Which solvable potential comes closest to a sum of two powers?

In the continuum in three dimensions, H = −∇² + V(r) (ħ = 1, mass ½), with V(r) = √r − 0.2/r. With n radial nodes, bound the levels (n = 0, ℓ = 3), (n = 2, ℓ = 1), (n = 0, ℓ = 6) and (n = 2, ℓ = 3) by pointwise comparison with solvable potentials. Errors, in brackets, are relative to the kinetic energy.

Bounds are rounded outwards (lower ones down, upper ones up). Errors and the gap come from the printed numbers.

Let U be V plus the centrifugal term. If U − W ≥ c everywhere, min–max puts each level above c plus W's level, and U − W ≤ c puts it below. Each c is proved in interval arithmetic, for rounded parameters. Only some of the forms tried are listed. On each side the last is the best, leaving aside any that barely improves on a simpler one. Errors are measured from the middle of the node count's interval.

For n = 0, ℓ = 3, U = √r − 0.2/r + 12/r², and a validated node count gives 2.91623 < E < 2.91624, with a kinetic energy near 0.606.
- The Coulomb form, W = s(s − 1)/r² − b/r, has the level −b²/(2n + 2s)². With s = 4 and b = 6.12: W = 12/r² − 6.12/r and U − W ≥ 3.4188, tightest at r ≈ 5.2. Adding −(6.12/8)² ≈ −0.5852 gives E ≥ 2.833 (14%).
- The Pöschl–Teller form, W = α²s(s − 1)/sinh²(αr) − α²b(b + 1) sech²(αr), has the level −α²(b − s − 2n)² if b > s + 2n. With α = 0.13, s = 3.65 and b = 10.2: W = 0.16346525/sinh²(0.13r) − 1.930656 sech²(0.13r) and U − W ≥ 3.63623, tightest at r ≈ 3.6. Adding −(0.13·6.55)² ≈ −0.72505 gives E ≥ 2.9111 (0.85%).
- From below, the search found no gain from moving s away from 4 in the Coulomb form.
- The oscillator form, W = s(s − 1)/r² + b²r², has the level b(4n + 2s + 1). With s = 4 and b = 0.136: W = 12/r² + 0.018496r² and U − W ≤ 1.7517, tightest at r ≈ 5.8. Adding 0.136·9 ≈ 1.2240 gives E ≤ 2.976 (9.9%).
- The trigonometric Rosen–Morse form, W = s(s − 1)α²/sin²(αr) − bα cot(αr), has the level −b²/(2n + 2s)² + α²(n + s)² inside a wall at π/α. With α = 0.16, s = 4.99 and b = 7: W = 0.50969856/sin²(0.16r) − 1.12 cot(0.16r) and U − W ≤ 2.77515, tightest at r ≈ 3.9 and 6.9. Adding 0.7984² − (7/9.98)² ≈ 0.14548 gives E ≤ 2.9207 (0.74%).
- From above, the search found no gain from moving s away from 4 in the oscillator form.
The gap is 1.6%. This is how far the two best curves lie from U:
r | 2.9 | 4.1 | 5.5 | 7.2 | 9
probability inside r | 2% | 16% | 50% | 85% | 98%
Pöschl–Teller, below | 0.0078 | 0.0013 | 0.0022 | 0.0026 | 0.0315
trigonometric Rosen–Morse, above | 0.0212 | 0.0001 | 0.0018 | 0.0003 | 0.0204

For n = 2, ℓ = 1, U = √r − 0.2/r + 2/r², and a validated node count gives 3.2456 < E < 3.2457, with a kinetic energy near 0.673.
- Coulomb, with s = 2 and b = 6.12: W = 2/r² − 6.12/r and U − W ≥ 3.4188, tightest at r ≈ 5.2. Adding −(6.12/8)² ≈ −0.5852 gives E ≥ 2.833 (61%).
- Pöschl–Teller, with α = 0.13, s = 1.68 and b = 11.4: W = 0.01930656/sinh²(0.13r) − 2.388984 sech²(0.13r) and U − W ≥ 3.759, tightest at r ≈ 8.8. Adding −(0.13·5.72)² ≈ −0.5529 gives E ≥ 3.206 (5.9%).
- Oscillator, with s = 2 and b = 0.109: W = 2/r² + 0.011881r² and U − W ≤ 2.0445, tightest at r ≈ 7.7. Adding 0.109·13 ≈ 1.4170 gives E ≤ 3.462 (32%).
- Trigonometric Rosen–Morse, with α = 0.18, s = 2.9 and b = 5.02: W = 0.178524/sin²(0.18r) − 0.9036 cot(0.18r) and U − W ≤ 2.7792, tightest at r ≈ 1.9 and 8.9. Adding 0.882² − (5.02/9.8)² ≈ 0.5155 gives E ≤ 3.295 (7.3%).

For n = 0, ℓ = 6, U = √r − 0.2/r + 42/r², and a validated node count gives 3.62723 < E < 3.62724, with a kinetic energy near 0.740.
- Coulomb, with s = 7 and b = 11.9: W = 42/r² − 11.9/r and U − W ≥ 4.2903, tightest at r ≈ 8.2. Adding −(11.9/14)² ≈ −0.7225 gives E ≥ 3.567 (8.1%).
- Pöschl–Teller, with α = 0.078, s = 6.32 and b = 19.5: W = 0.2045586816/sinh²(0.078r) − 2.432079 sech²(0.078r) and U − W ≥ 4.68213, tightest at r ≈ 6.4. Adding −(0.078·13.18)² ≈ −1.05687 gives E ≥ 3.6252 (0.28%).
- Oscillator, with s = 7 and b = 0.1: W = 42/r² + 0.01r² and U − W ≤ 2.1698, tightest at r ≈ 8.6. Adding 0.1·15 ≈ 1.5000 gives E ≤ 3.670 (5.8%).
- Trigonometric Rosen–Morse, with α = 0.1, s = 8.81 and b = 14.2: W = 0.688061/sin²(0.1r) − 1.42 cot(0.1r) and U − W ≤ 3.50238, tightest at r ≈ 6.9 and 10. Adding 0.881² − (14.2/17.62)² ≈ 0.12668 gives E ≤ 3.6291 (0.25%).

For n = 2, ℓ = 3, U = √r − 0.2/r + 12/r², and a validated node count gives 3.6746 < E < 3.6747, with a kinetic energy near 0.752.
- Coulomb, with s = 4 and b = 10: W = 12/r² − 10/r and U − W ≥ 4.0442, tightest at r ≈ 7.3. Adding −(10/12)² ≈ −0.6944 gives E ≥ 3.349 (43%).
- Pöschl–Teller, with α = 0.092, s = 3.5 and b = 16.8: W = 0.07406/sinh²(0.092r) − 2.53107456 sech²(0.092r) and U − W ≥ 4.3889, tightest at r ≈ 3.5 and 11. Adding −(0.092·9.3)² ≈ −0.7321 gives E ≥ 3.656 (2.5%).
- Oscillator, with s = 4 and b = 0.092: W = 12/r² + 0.008464r² and U − W ≤ 2.2976, tightest at r ≈ 9.6. Adding 0.092·17 ≈ 1.5640 gives E ≤ 3.862 (25%).
- Trigonometric Rosen–Morse, with α = 0.12, s = 5.51 and b = 9.98: W = 0.35784144/sin²(0.12r) − 1.1976 cot(0.12r) and U − W ≤ 3.3248, tightest at r ≈ 3.7 and 12. Adding 0.9012² − (9.98/15.02)² ≈ 0.3707 gives E ≤ 3.696 (2.8%).

By these comparisons, the step from (n = 0, ℓ = 3) up to (n = 2, ℓ = 1) is between 0.285 and 0.384, which proves their order.